Particular solutions in a notched hexagon

The vertices are A(2, 0), B(7, 1), C(5, 2), D(5, 3), E(1, 2) and F(0, 1), anticlockwise. Enclose the lowest eigenvalues of the continuum −∇² with hard walls.

Bounds are rounded outwards (lower ones down, upper ones up), and the relative error ε is rounded up.

In polar coordinates about a corner, with θ = 0 on the next side and continuous across the polygon, write [ν] = J_ν(1.57r) sin νθ. If ν is a multiple of 180°/angle, this vanishes on both adjacent sides. The sum u of the terms below solves −∇²u = 1.57²u exactly, and is fitted to be small on the walls. Every fit starts from an accurate finite-element estimate of the level.

corner | angle | terms | r, θ at (3.2, 1.4) | value there
A | 142.13° | 1.56[1.266] + 0.67[2.533] | 1.844, 38.1° | 0.7933
B | 37.87° | −1.22[4.752] | 3.821, 20.6° | −0.4572
C | 243.43° | 0.7[0.739] + 0.23[1.479] − 1.23[2.218] − 0.95[2.958] + 0.55[3.697] | 1.897, 108.4° | 0.9316
D | 75.96° | −0.63[2.370] | 2.408, 27.6° | −0.2595
E | 149.04° | 0.22[1.208] − 0.12[2.416] + 0.35[3.623] | 2.280, 119.7° | 0.1744
F | 71.57° | −0.81[2.515] | 3.225, 33.7° | −0.1831

side | u at its midpoint, corner by corner | proved bound on its size along the side
AB | −0.0655 − 0.1222 + 0.0130 + 0.1827 = 0.0080 | 0.015
BC | −0.1246 + 0.2574 − 0.0702 − 0.0671 = −0.0045 | 0.015
CD | −0.3463 + 0.1413 + 0.0177 + 0.1689 = −0.0184 | 0.019
DE | 0.1416 − 0.2069 + 0.1583 − 0.0969 = −0.0039 | 0.017
EF | −0.0127 + 0.3107 − 0.3297 + 0.0337 = 0.0020 | 0.014
FA | 0.1295 − 0.3294 + 0.1272 + 0.0707 = −0.0020 | 0.0041

On the disc of radius 1.1 about (3.2, 1.4), the angular mean of u is 1.000 J₀(1.57r), whose square integrates to 1.000²π×1.1²(J₀² + J₁²), with J₀ = 0.382 and J₁ = 0.579 at the rim. So ‖u‖ ≥ 1.35. Then ε = (wall maximum)√area/‖u‖ ≤ 0.019√11/1.35 ≤ 0.047, and Moler–Payne puts a level between 1.57²/(1 ± ε), in [2.35, 2.59]. It is λ₁, since finite elements prove λ₂ ≥ 3.93. Longer sums, with the wavenumber refitted, give:

terms | relative error ε | lower | upper | time
16 | 0.035 | 2.38 | 2.56 | 0.2 s
24 | 0.0074 | 2.449 | 2.486 | 0.3 s
32 | 0.0019 | 2.4627 | 2.4722 | 0.3 s
40 | 0.00022 | 2.4669 | 2.4681 | 0.4 s
48 | 4.7×10⁻⁵ | 2.46735 | 2.46760 | 0.6 s

With one corner left out and all 32 terms placed at the others, ε is 0.28 without C (ν = 0.739), 0.045 without A (ν = 1.266), 0.022 without E (ν = 1.208), 0.0052 without D (ν = 2.370), 0.0016 without B (ν = 4.752) and 0.0011 without F (ν = 2.515).

Higher levels are enclosed in the same way, and numbered by finite-element bounds on their neighbours.

level | the one before ≤ | the next ≥ | ε, 48 terms | enclosure
2 | 2.47 | 6.17 | 0.00012 | 3.96595 to 3.96691
3 | 3.97 | 8.03 | 0.00016 | 6.2546 to 6.2567
4 | 6.26 | 9.01 | 9.9×10⁻⁵ | 8.1593 to 8.1610